Casimir bounds for Fe₉ as a 9-site fragment of the kagome lattice

All 9 sites are Fe³⁺ (s = 5/2). H = Σ J Sᵢ·Sⱼ over 10 bonds (model values, cm⁻¹):
J = 60 on 3–5, 4–5, 5–6, 6–7, 8–9
J = 20 on 1–2, 1–3, 2–3, 3–4, 7–8
Bound E₀, the lowest of its 1.0×10⁷ energies, by splitting H into solvable pieces.

Bounds are rounded outwards (lower ones down, upper ones up). Gaps, the slack and its shares come from the printed numbers.

If H is a sum of pieces, E₀ is at least the sum of their lowest eigenvalues. S(A) sums the spins on the sites A, so S(A)² = Σ s(s+1) + 2Σ Sᵢ·Sⱼ. Two such spins of sizes a and b, coupled to c (written a ⊗ b → c), have S(A)·S(B) = [c(c+1) − a(a+1) − b(b+1)]/2. Images are under (1 2).

Minimizing each bond, E₀ ≥ −5×20×(5/2)×(5/2 + 1) − 5×60×(5/2)×(5/2 + 1) = −3500. That would need S₃·S(1,2,4,5) = −4×8.75 = −35, below its minimum −27.5.

A star is a site with some of its neighbours. A linear program shares the couplings among stars:
  10 S₃·S(1,2,4,5) ≥ −10×(5/2)×(10 + 1) = −275
  10 S₁·S(2,3) ≥ −10×(5/2)×(5 + 1) = −150; likewise S₂·S(1,3)
  10 S₄·S(3,5) ≥ −10×(5/2)×(5 + 1) = −150
  50 S₅·S(3,4) ≥ −50×(5/2)×(5 + 1) = −750
  60 S₆·S(5,7) ≥ −60×(5/2)×(5 + 1) = −900
  20 S₈·S(7,9) ≥ −20×(5/2)×(5 + 1) = −300
  40 S₈·S₉ ≥ −40×(5/2)×(5/2 + 1) = −350
Pairs in several pieces get their full J: 2×10 = 20 on 1–2, 1–3, 3–4; 50 + 10 = 60 on 3–5, 4–5; 40 + 20 = 60 on 8–9 (and pairs equivalent by symmetry). So E₀ ≥ −275 − 2×150 − 150 − 750 − 900 − 300 − 350 = −3025. No weights do better: ⟨Sᵢ·Sⱼ⟩ = −8.75 on 1–2, 6–7, 8–9; −6.25 on 1–3, 2–3, 5–6, 7–8; −7.5 on 3–4, 3–5, 4–5 obeys all such inequalities at this energy. But it makes S(3,4,5)² = 26.25 + 2×(−3×7.5) = −18.75, below its minimum 0.75.

Adding triangles:
  10 S(1,2,3)² ≥ 10×(1/2)×(3/2) = 7.5
  10 S(3,4,5)² ≥ 10×(1/2)×(3/2) = 7.5
  40 S₅·S(3,4) ≥ −40×(5/2)×(5 + 1) = −600
  60 S₆·S(5,7) ≥ −60×(5/2)×(5 + 1) = −900
  20 S₈·S(7,9) ≥ −20×(5/2)×(5 + 1) = −300
  40 S₈·S₉ ≥ −40×(5/2)×(5/2 + 1) = −350
Pairs in several pieces get their full J: 40 + 20 = 60 on 3–5, 4–5, 8–9. Subtract the squares' s(s+1) terms, 60×8.75 = 525. So E₀ ≥ 7.5 + 7.5 − 600 − 900 − 300 − 350 − 525 = −2660.

S(A)², S(B)² and S(A)·S(B) commute, so mixed pieces are solvable too, bonded or not:
  10 S(1,2,3)² ≥ 10×(1/2)×(3/2) = 7.5
  60 S₅·S(3,4) + 10 S(3,4)² is least at 5/2 ⊗ 5 → 5/2: 60×(−15) + 10×30 = −600
  60 S₆·S(5,7) ≥ −60×(5/2)×(5 + 1) = −900
  20 S₈·S(7,9) ≥ −20×(5/2)×(5 + 1) = −300
  40 S₈·S₉ ≥ −40×(5/2)×(5/2 + 1) = −350
Pairs in several pieces get their full J: 40 + 20 = 60 on 8–9. Subtract the squares' s(s+1) terms, 50×8.75 = 437.5. So E₀ ≥ 7.5 − 600 − 900 − 300 − 350 − 437.5 = −2580.

Any state's mean energy bounds E₀ from above. A collinear state with 3, 4, 6, 8 down frustrates 1–2, 3–4 and gives −5×375 − 3×125 + 2×125 = −2000. In a coupled state Sᵢ acts as gᵢS(A) (projection theorem), with g = 1 at first. Joining A to B adds the energy K times the product S(A)·S(B), where K = Σ J gᵢgⱼ over the bonds between them:
  Align S(3,4,6) to 15/2: g = 1/3, inner bonds 20×6.25 = 125.
  S₁ with S₂, 5/2 ⊗ 5/2 → 3: product (12 − 8.75 − 8.75)/2 = −2.75, K = 20, energy −55; g scales by 1/2 and 1/2.
  S(1,2) with S₇, 3 ⊗ 5/2 → 11/2: product (35.75 − 12 − 8.75)/2 = 7.5, K = 0, energy 0; g scales by (12 + 7.5)/35.75 = 6/11 and 5/11.
  S(3,4,6) with S₅, 15/2 ⊗ 5/2 → 5: product (30 − 63.75 − 8.75)/2 = −21.25, K = 3×60×(1/3) = 60, energy −1275; g scales by (63.75 − 21.25)/30 = 17/12 and −5/12.
  S(1,2,7) with S(3,4,5,6), 11/2 ⊗ 5 → 1/2: product (0.75 − 35.75 − 30)/2 = −32.5, K = 2×20×(3/11)×(17/36) + 60×(5/11)×(17/36) = 595/33, energy −38675/66; g scales by (35.75 − 32.5)/0.75 = 13/3 and −10/3.
  S(1…7) with S₉, 1/2 ⊗ 5/2 → 3: product (12 − 0.75 − 8.75)/2 = 1.25, K = 0, energy 0; g scales by (0.75 + 1.25)/12 = 1/6 and 5/6.
  S(1…7,9) with S₈, 3 ⊗ 5/2 → 1/2: product (0.75 − 12 − 8.75)/2 = −10, K = 20×(65/198) + 60×(5/6) = 5600/99, energy −56000/99.
So E₀ ≤ 125 − 55 − 1275 − 38675/66 − 56000/99 < −2356.6, with S = 1/2.

method | certified E₀ | relative gap to −2444.9
10 bonds | ≥ −3500.0 | 43%
+ 21 stars | ≥ −3025.0 | 24%
+ 2 triangles | ≥ −2660.0 | 8.8%
5 pieces as above | ≥ −2580.0 | 5.5%
SDP, ⟨O†O⟩ ≥ 0 for O linear in the spins (29 moments, <0.1 s) | ≥ −2887.6 | 18%
SDP, O quadratic (492 moments, 0.3 s) | ≥ −2452.2 | 0.30%
collinear | ≤ −2000.0 | 18%
coupled | ≤ −2356.6 | 3.6%
matrix-product state (66 multiplets kept, S = 1/2, 2 s) | ≤ −2444.9 | 0

Uncertified ⟨Sᵢ·Sⱼ⟩, averaged over images, in the matrix-product state (coupled state in brackets): −5.75 (−2.75) on 1–2, −3.19 (−4.19) on 1–3, 5.98 (6.25) on 3–4, −6.89 (−7.08) on 3–5, −7.27 (−7.08) on 4–5, −6.64 (−7.08) on 5–6, −7.73 (−6.98) on 6–7, −5.57 (−3.28) on 7–8, −8.31 (−8.33) on 8–9. The last split's slack, −2444.9 + 2580 = 135.1, divides among its pieces by how far their means in that state (from unrounded correlations) exceed their minima:
piece | mean | minimum | share with images
60 S₅·S(3,4) + 10 S(3,4)² | −555.3 | −600 | 33%
60 S₆·S(5,7) | −862 | −900 | 28%
20 S₈·S(7,9) | −277.6 | −300 | 17%
40 S₈·S₉ | −332.4 | −350 | 13%
10 S(1,2,3)² | 20 | 7.5 | 9%